Three Coulomb attractions of strengths 1, 4 and 2 between masses 1, 3 and ∞

In the 3D continuum (ħ = 1), three particles with masses 1, 3 and ∞ have
H = p₁²/2 + p₂²/6 − 1/r₁₂ − 4/r₁₃ − 2/r₂₃.
E is the bottom of the spectrum, with particle 3 fixed.

Final and intermediate bounds are rounded outwards (lower ones down, upper ones up), with their coefficients rounded in the safe direction and the minima after the result to the nearest. Gaps come from the printed bounds.

1. Pairs. If the momentum k is conjugate to a separation r, then ak² − g/r is a hydrogen atom, so at least −g²/(4a). A sum of such terms is at least the sum of their minima. If each particle splits its kinetic energy equally among its pairs, they get a = 1/3, 1/4, 1/12, and E ≥ −(1/(1/3) + 16/(1/4) + 4/(1/12))/4 = −28.75.

2. Better shares. Each of these momenta is conjugate to its pair's separation, and is squared using p₃ as a name for −p₁ − p₂:
k₁₂ = 2p₁/3 − p₂/3, k₁₂² = 2p₁²/3 + p₂²/3 − 2p₃²/9
k₁₃ = 0.96p₁ − p₃/25, k₁₃² = 0.96p₁² − 0.0384p₂² + p₃²/25
k₂₃ = 0.9p₂ − p₃/10, k₂₃² = −0.09p₁² + 0.9p₂² + p₃²/10
The kinetic energy is at least 0.146k₁₂² + 0.433k₁₃² + 0.149k₂₃², term by term:
p₁²: (2/3)·0.146 + 0.96·0.433 − 0.09·0.149 ≤ 1/2
p₂²: (1/3)·0.146 − 0.0384·0.433 + 0.9·0.149 ≤ 1/6
p₃²: −(2/9)·0.146 + 0.04·0.433 + 0.1·0.149 ≤ 0
So E ≥ −(1/0.146 + 16/0.433 + 4/0.149)/4 ≥ −17.67.

3. Local energy. The positive ψ = exp(−3r₁₂/4 − 4r₁₃ − 6r₂₃) cancels every 1/r, and by Barta's inequality E is at least the least value of
Hψ/ψ = −3/8 − 8 − 6 − 3·cos θ₁ − (3/2)·cos θ₂,
where θᵢ is the triangle's angle at i. The cosine terms are largest on a line with particle 3 in the middle, where they give 3 + 3/2 = 9/2. So E ≥ −18.88.

4. A trial state. Any state's mean energy bounds E from above. Put r₁₂ = x + y, r₁₃ = x + z, r₂₃ = y + z, with volume r₁₂r₁₃r₂₃ dx dy dz. For the weight exp(−αx − βy − γz), let Π = αβγ. In units of 1/Π³, the overlap (the integral of 1) is 2(α + β + γ)(αβ + αγ + βγ) − 4Π, and the integral of 1/r₁₂ is 2α²β² + (α + β + γ)Π. By parts, ψ = e^(−F) has ⟨p²⟩ = ⟨∇²F⟩/2. Take ψ = exp(−r₁₂/2 − 7r₁₃/2 − 11r₂₃/2).
ψ² has (α, β, γ) = (8, 12, 18), Π = 1728 and overlap 2·38·456 − 4·1728 = 27744. 1/r₁₂ gives 2·96² + 65664 = 84096, 1/r₁₃ gives 2·144² + 65664 = 107136 and 1/r₂₃ gives 2·216² + 65664 = 158976.
Then p₁² gives (1/2)·84096 + (7/2)·107136 = 417024 and p₂² gives (1/2)·84096 + (11/2)·158976 = 916416. The kinetic energy is (1/2)·417024 + (1/6)·916416 = 361248 and the net attraction is 84096 + 4·107136 + 2·158976 = 830592.
Multiplying the exponents by λ gives ⟨H⟩ ≤ 13.021λ² − 29.937λ. At λ ≈ 1.150, E ≤ −29.937²/(4·13.021) ≤ −17.20.

Result: −17.67 ≤ E ≤ −17.20. Relative to the trial state's total binding, 17.20, the gaps are 67.2% (equal shares), 2.7% (tuned shares) and 9.8% (local energy). A large basis gives −17.23 (uncertified), 0.44 above the lower bound and 0.03 below the upper.

In the trial state at λ = 1.150, ⟨p₁²⟩ ≈ 19.879, ⟨p₂²⟩ ≈ 43.684 and ⟨p₃²⟩ ≈ 59.554. The pair terms of step 2 then average:
12: 0.146·14.580 − 3.4858 ≈ −1.36, against the minimum −1.71
13: 0.433·19.789 − 4·4.4408 ≈ −9.19, against the minimum −9.24
23: 0.149·43.482 − 2·6.5896 ≈ −6.70, against the minimum −6.71

Second case. Three particles with masses 1, 3 and ∞ have
H = p₁²/2 + p₂²/6 − 1/r₁₂ − 4/r₁₃ − 3/r₂₃.

1. Pairs. If each particle splits its kinetic energy equally among its pairs, they get a = 1/3, 1/4, 1/12, and E ≥ −(1/(1/3) + 16/(1/4) + 9/(1/12))/4 = −43.75.

2. Better shares. Each of these momenta is conjugate to its pair's separation, and is squared using p₃ as a name for −p₁ − p₂:
k₁₂ = 0.8p₁ − p₂/5, k₁₂² = 0.8p₁² + p₂²/5 − 0.16p₃²
k₁₃ = p₁, k₁₃² = p₁²
k₂₃ = 7p₂/8 − p₃/8, k₂₃² = −7p₁²/64 + 7p₂²/8 + p₃²/8
The kinetic energy is at least 25k₁₂²/198 + 5k₁₃²/12 + 16k₂₃²/99, term by term:
p₁²: 0.8·(25/198) + 5/12 − (7/64)(16/99) = 1/2
p₂²: 0.2·(25/198) + (7/8)(16/99) = 1/6
p₃²: −0.16·(25/198) + (1/8)(16/99) = 0
So E ≥ −(1/(25/198) + 16/(5/12) + 9/(16/99))/4 ≥ −25.51.

3. Local energy. The positive ψ = exp(−3r₁₂/4 − 4r₁₃ − 9r₂₃) cancels every 1/r, and by Barta's inequality E is at least the least value of
Hψ/ψ = −3/8 − 8 − 27/2 − 3·cos θ₁ − (9/4)·cos θ₂,
where θᵢ is the triangle's angle at i. The cosine terms are largest on a line with particle 3 in the middle, where they give 3 + 9/4 = 21/4. So E ≥ −27.13.

4. A trial state. Take ψ = exp(−r₁₂/2 − 3r₁₃ − 13r₂₃/2).
ψ² has (α, β, γ) = (7, 14, 19), Π = 1862 and overlap 2·40·497 − 4·1862 = 32312. 1/r₁₂ gives 2·98² + 74480 = 93688, 1/r₁₃ gives 2·133² + 74480 = 109858 and 1/r₂₃ gives 2·266² + 74480 = 215992.
Then p₁² gives (1/2)·93688 + 3·109858 = 376418 and p₂² gives (1/2)·93688 + (13/2)·215992 = 1450792. The kinetic energy is (1/2)·376418 + (1/6)·1450792 = 1290023/3 and the net attraction is 93688 + 4·109858 + 3·215992 = 1181096.
Multiplying the exponents by λ gives ⟨H⟩ ≤ 13.308λ² − 36.552λ. At λ ≈ 1.373, E ≤ −36.552²/(4·13.308) ≤ −25.09.

Result: −25.51 ≤ E ≤ −25.09. Relative to the trial state's total binding, 25.09, the gaps are 74.4% (equal shares), 1.7% (tuned shares) and 8.1% (local energy). A large basis gives −25.14 (uncertified).

Since ⟨k²⟩ ≥ ⟨1/r⟩², step 2 also shows that the true ground state has Σ a(⟨1/r⟩ − g/(2a))² ≤ 25.51 − 25.09 = 0.42. Hence
⟨1/r₁₂⟩ lies within √(0.42/(25/198)) of 1/(2·(25/198)), so between 2.13 and 5.79; the trial state has 3.98.
⟨1/r₁₃⟩ lies within √(0.42/(5/12)) of 4/(2·(5/12)), so between 3.79 and 5.81; the trial state has 4.67.
⟨1/r₂₃⟩ lies within √(0.42/(16/99)) of 3/(2·(16/99)), so between 7.66 and 10.90; the trial state has 9.18.

Third case. Three particles with masses 1, 3 and ∞ have
H = p₁²/2 + p₂²/6 − 1/r₁₂ − 4/r₁₃ − 6/r₂₃.

1. Pairs. If each particle splits its kinetic energy equally among its pairs, they get a = 1/3, 1/4, 1/12, and E ≥ −(1/(1/3) + 16/(1/4) + 36/(1/12))/4 = −124.75.

2. Better shares. Each of these momenta is conjugate to its pair's separation, and is squared using p₃ as a name for −p₁ − p₂:
k₁₂ = 0.93p₁ − 0.07p₂, k₁₂² = 0.93p₁² + 0.07p₂² − 0.0651p₃²
k₁₃ = p₁, k₁₃² = p₁²
k₂₃ = 0.96p₂ − p₃/25, k₂₃² = −0.0384p₁² + 0.96p₂² + p₃²/25
The kinetic energy is at least 0.103k₁₂² + 0.41k₁₃² + 0.166k₂₃², term by term:
p₁²: 0.93·0.103 + 0.41 − 0.0384·0.166 ≤ 1/2
p₂²: 0.07·0.103 + 0.96·0.166 ≤ 1/6
p₃²: −0.0651·0.103 + 0.04·0.166 ≤ 0
So E ≥ −(1/0.103 + 16/0.41 + 36/0.166)/4 ≥ −66.41.

3. Local energy. The positive ψ = exp(−3r₁₂/4 − 4r₁₃ − 18r₂₃) cancels every 1/r, and by Barta's inequality E is at least the least value of
Hψ/ψ = −3/8 − 8 − 54 − 3·cos θ₁ − (9/2)·cos θ₂,
where θᵢ is the triangle's angle at i. The cosine terms are largest on a line with particle 3 in the middle, where they give 9/2 + 3 = 15/2. So E ≥ −69.88.

4. A trial state. Take ψ = exp(−r₁₃/2 − 2r₂₃).
ψ² has (α, β, γ) = (1, 4, 5), Π = 20 and overlap 2·10·29 − 4·20 = 500. 1/r₁₂ gives 2·4² + 200 = 232, 1/r₁₃ gives 2·5² + 200 = 250 and 1/r₂₃ gives 2·20² + 200 = 1000.
Then p₁² gives (1/2)·250 = 125 and p₂² gives 2·1000 = 2000. The kinetic energy is (1/2)·125 + (1/6)·2000 = 2375/6 and the net attraction is 232 + 4·250 + 6·1000 = 7232.
Multiplying the exponents by λ gives ⟨H⟩ ≤ 0.79167λ² − 14.464λ. At λ ≈ 9.135, E ≤ −14.464²/(4·0.79167) ≤ −66.06.

Result: −66.41 ≤ E ≤ −66.06. Relative to the trial state's total binding, 66.06, the gaps are 88.8% (equal shares), 0.53% (tuned shares) and 5.8% (local energy). A large basis gives −66.13 (uncertified).

Since ⟨k²⟩ ≥ ⟨1/r⟩², step 2 also shows that the true ground state has Σ a(⟨1/r⟩ − g/(2a))² ≤ 66.41 − 66.06 = 0.35. Hence
⟨1/r₁₂⟩ lies within √(0.35/0.103) of 1/(2·0.103), so between 3.01 and 6.70; the trial state has 4.24.
⟨1/r₁₃⟩ lies within √(0.35/0.41) of 4/(2·0.41), so between 3.95 and 5.81; the trial state has 4.57.
⟨1/r₂₃⟩ lies within √(0.35/0.166) of 6/(2·0.166), so between 16.6 and 19.6; the trial state has 18.3.